Order of two Bloch levels at k = (0, 1/2, 0) in a monoclinic lattice with space group P2/c

A particle in the infinite continuum has H = −∇² + V, with

V = 0.8 C₁ + C₂ + C₃
C₁ = cos x
C₂ = cos x cos y
C₃ = sin y sin z

The coordinates are the phases bᵢ·r of the cell's reciprocal basis, so ∇² = ∂x² + 0.5∂x∂z + 0.75∂y² + 2∂z², with energies in units of ħ²b₁²/2m. Reciprocal vectors G = (h, j, l) have integer entries, and |G|² = h² + 0.5hl + 0.75j² + 2l².

At Bloch vector k = (0, 1/2, 0), sector A is even under (x, y, z) → (x, −y, z + π) and (−x, −y, −z). Sector B is odd under (−x, −y, −z) and (x, −y, z + π). Bound their lowest levels, E_A and E_B, and Δ = E_B − E_A.

Bounds are rounded outwards (lower ones down, upper ones up). Percentages and bounds on Δ come from the printed numbers.

Term by term V ≥ −(0.8×1 + 1×1 + 1×1) = −2.8, and subdividing the cell proves V ≥ v = −2.22.

Sector A has symmetrized waves of kinetic energy 0.1875, 1.1875, 1.6875, …, of which twelve are needed.

function | kinetic energy t | mean square
f₁ = cos(y/2) | 0.1875 | 1/2
f₂ = cos x cos(y/2) | 1.1875 | 1/4
f₃ = cos(3y/2) | 1.6875 | 1/2
f₄ = sin(y/2) sin z | 2.1875 | 1/4
f₅ = cos x cos(3y/2) | 2.6875 | 1/4
f₆ = sin(x − z) sin(y/2) | 2.6875 | 1/4
f₇ = sin(x + z) sin(y/2) | 3.6875 | 1/4
f₈ = sin(3y/2) sin z | 3.6875 | 1/4
f₉ = cos 2x cos(y/2) | 4.1875 | 1/4
f₁₀ = sin(x − z) sin(3y/2) | 4.1875 | 1/4
f₁₁ = sin(x + z) sin(3y/2) | 5.1875 | 1/4
f₁₂ = cos 2x cos(3y/2) | 5.6875 | 1/4

C₁f₁ = f₂
C₂f₁ = (1/2) f₂ + (1/2) f₅
C₃f₁ = (1/2) f₄ + (1/2) f₈
Vf₁ = 1.3 f₂ + 0.5 f₄ + 0.5 f₅ + 0.5 f₈
C₁f₂ = (1/2) f₁ + (1/2) f₉
C₂f₂ = (1/4) f₁ + (1/4) f₃ + (1/4) f₉ + (1/4) f₁₂
C₃f₂ = −(1/4) f₆ + (1/4) f₇ − (1/4) f₁₀ + (1/4) f₁₁
Vf₂ = 0.65 f₁ + 0.25 f₃ − 0.25 f₆ + 0.25 f₇ + 0.65 f₉ − 0.25 f₁₀ + 0.25 f₁₁ + 0.25 f₁₂

So f₁ has energy θ = 0.1875, and squared couplings (after normalization) w₂ = 1.3²/2 = 0.845, w₄ = 0.5²/2 = 0.125, w₅ = 0.5²/2 = 0.125 and w₈ = 0.5²/2 = 0.125. Orthogonal to f₁ and f₂, H ≥ t + v ≥ 1.6875 − 2.22 = −0.5325. So E = −0.81 is a lower bound if the Schur complement of H − E on f₁ and f₂ is nonnegative. Each other function lowers that by at most the product of its couplings over t + v − E, which leaves 1/2 × [[a, b], [b, c]], with
a = 0.9975 − 0.125/0.7775 − 0.125/1.2775 − 0.125/2.2775 ≥ 0.683
c = 0.99875 − 0.0625/0.2775 − 0.03125/1.2775 − 0.03125/2.2775 − 0.2425/2.7775 − 0.03125/3.7775 − 0.03125/4.2775 ≥ 0.632
b = 0.65
As a > 0 and ac ≥ b², E_A ≥ −0.81. From above, f₁ + u f₂ has energy (0.1875 + 1.3 u + 0.59375 u²)/(1 + 0.5 u²), and u = −0.84 gives E_A ≤ −0.35.

Sector B starts at t = 0.1875, 1.1875, 1.6875, …, of which twelve are needed.

function | t | mean square
g₁ = sin(y/2) | 0.1875 | 1/2
g₂ = cos x sin(y/2) | 1.1875 | 1/4
g₃ = sin(3y/2) | 1.6875 | 1/2
g₄ = cos(y/2) sin z | 2.1875 | 1/4
g₅ = cos x sin(3y/2) | 2.6875 | 1/4
g₆ = sin(x − z) cos(y/2) | 2.6875 | 1/4
g₇ = sin(x + z) cos(y/2) | 3.6875 | 1/4
g₈ = cos(3y/2) sin z | 3.6875 | 1/4
g₉ = sin(x − z) cos(3y/2) | 4.1875 | 1/4
g₁₀ = sin(x + z) cos(3y/2) | 5.1875 | 1/4
g₁₁ = sin(y/2) cos 2z | 8.1875 | 1/4
g₁₂ = sin(3y/2) cos 2z | 9.6875 | 1/4

C₁g₁ = g₂
C₂g₁ = −(1/2) g₂ + (1/2) g₅
C₃g₁ = (1/2) g₄ − (1/2) g₈
Vg₁ = 0.3 g₂ + 0.5 g₄ + 0.5 g₅ − 0.5 g₈
C₁g₄ = −(1/2) g₆ + (1/2) g₇
C₂g₄ = −(1/4) g₆ + (1/4) g₇ − (1/4) g₉ + (1/4) g₁₀
C₃g₄ = (1/4) g₁ + (1/4) g₃ − (1/4) g₁₁ − (1/4) g₁₂
Vg₄ = 0.25 g₁ + 0.25 g₃ − 0.65 g₆ + 0.65 g₇ − 0.25 g₉ + 0.25 g₁₀ − 0.25 g₁₁ − 0.25 g₁₂

Here θ = 0.1875, and w₂ = 0.3²/2 = 0.045, w₄ = 0.5²/2 = 0.125, w₅ = 0.5²/2 = 0.125 and w₈ = 0.5²/2 = 0.125. Keeping g₁ and g₄, with E = −1.08 below 1.1875 − 2.22:
a = 1.2675 − 0.045/0.0475 − 0.125/1.5475 − 0.125/2.5475 ≥ 0.19
c = 1.63375 − 0.0625/0.5475 − 0.21125/1.5475 − 0.21125/2.5475 − 0.03125/3.0475 − 0.03125/4.0475 − 0.03125/7.0475 − 0.03125/8.5475 ≥ 1.274
b = 0.25
As a > 0 and ac ≥ b², E_B ≥ −1.08. From above, g₁ + u g₄ has energy (0.1875 + 0.5 u + 1.09375 u²)/(1 + 0.5 u²), and u = −0.24 gives E_B ≤ 0.13.

So far −0.73 ≤ Δ ≤ 0.94, which leaves the order open. Now let P project on a sector's n functions of least kinetic energy, listed above or not. Ritz's upper bound ignores the rest. Schur's lower bound keeps the couplings to them, but lowers V to −2.22 among them. Aronszajn's lowers W = V + 2.22 ≥ 0 to WP(PWP)⁻¹PW, and also bounds the second level, which Temple's inequality needs.

sector | n | Ritz (upper) | Schur | Aronszajn | Temple | (upper − best lower)/splitting | time
A | 1 | 0.19 | −1.57 | −1.26 | no bound | 305% | 5 ms
A | 3 | −0.37 | −0.71 | −0.66 | −1.70 | 61% | 4 ms
A | 8 | −0.473 | −0.561 | −0.546 | −0.625 | 15% | 5 ms
A | 19 | −0.5206 | −0.5227 | −0.5226 | −0.5296 | 0.42% | 6 ms
A | 44 | −0.522210 | −0.522233 | −0.522232 | −0.522386 | 0.0046% | 8 ms
A | 98 | −0.52222946 | −0.52222950 | −0.52222950 | −0.52222998 | 8.4×10⁻⁶% | 20 ms
B | 1 | 0.19 | −1.08 | −1.06 | no bound | 263% | 4 ms
B | 3 | 0.15 | −0.50 | −0.36 | −11.67 | 107% | 4 ms
B | 8 | −0.037 | −0.053 | −0.051 | −0.097 | 2.9% | 4 ms
B | 19 | −0.0447 | −0.0475 | −0.0474 | −0.0639 | 0.57% | 5 ms
B | 44 | −0.046836 | −0.046850 | −0.046850 | −0.047027 | 0.0029% | 8 ms
B | 98 | −0.04684817 | −0.04684822 | −0.04684822 | −0.04684904 | 1.1×10⁻⁵% | 20 ms

Hence 0.47538124 ≤ Δ ≤ 0.47538133, and A is lower. Among all the levels at this k (uncertified), E_A is band 1 and E_B is band 2.

First-order perturbation theory gives Δ = 0, missing the splitting. Second order gives 0.1875 − 0.845/1 − 0.125/2 − 0.125/2.5 − 0.125/3.5 ≈ −0.8057 for A, which is provably too low, by about 60% of |Δ|. For B it gives 0.1875 − 0.045/1 − 0.125/2 − 0.125/2.5 − 0.125/3.5 ≈ −0.0057, which is provably too high, by about 8.7% of |Δ|.

Against E_A ≈ −0.5222, at n = 8 the Ritz value, −0.4739, is 0.0483 too high and the Schur bound, −0.5607, is 0.0385 too low. The omitted part of the state has mean kinetic energy 4.5 and mean potential −0.3 (uncertified), where the bound assumes −2.22. Giving every omitted function the least of their kinetic energies, 4.1875, makes the Schur bound −0.5727, which multiplies its error by 1.3. Using the floor −2.8 instead makes the Schur bound −0.5853, which multiplies its error by 1.6.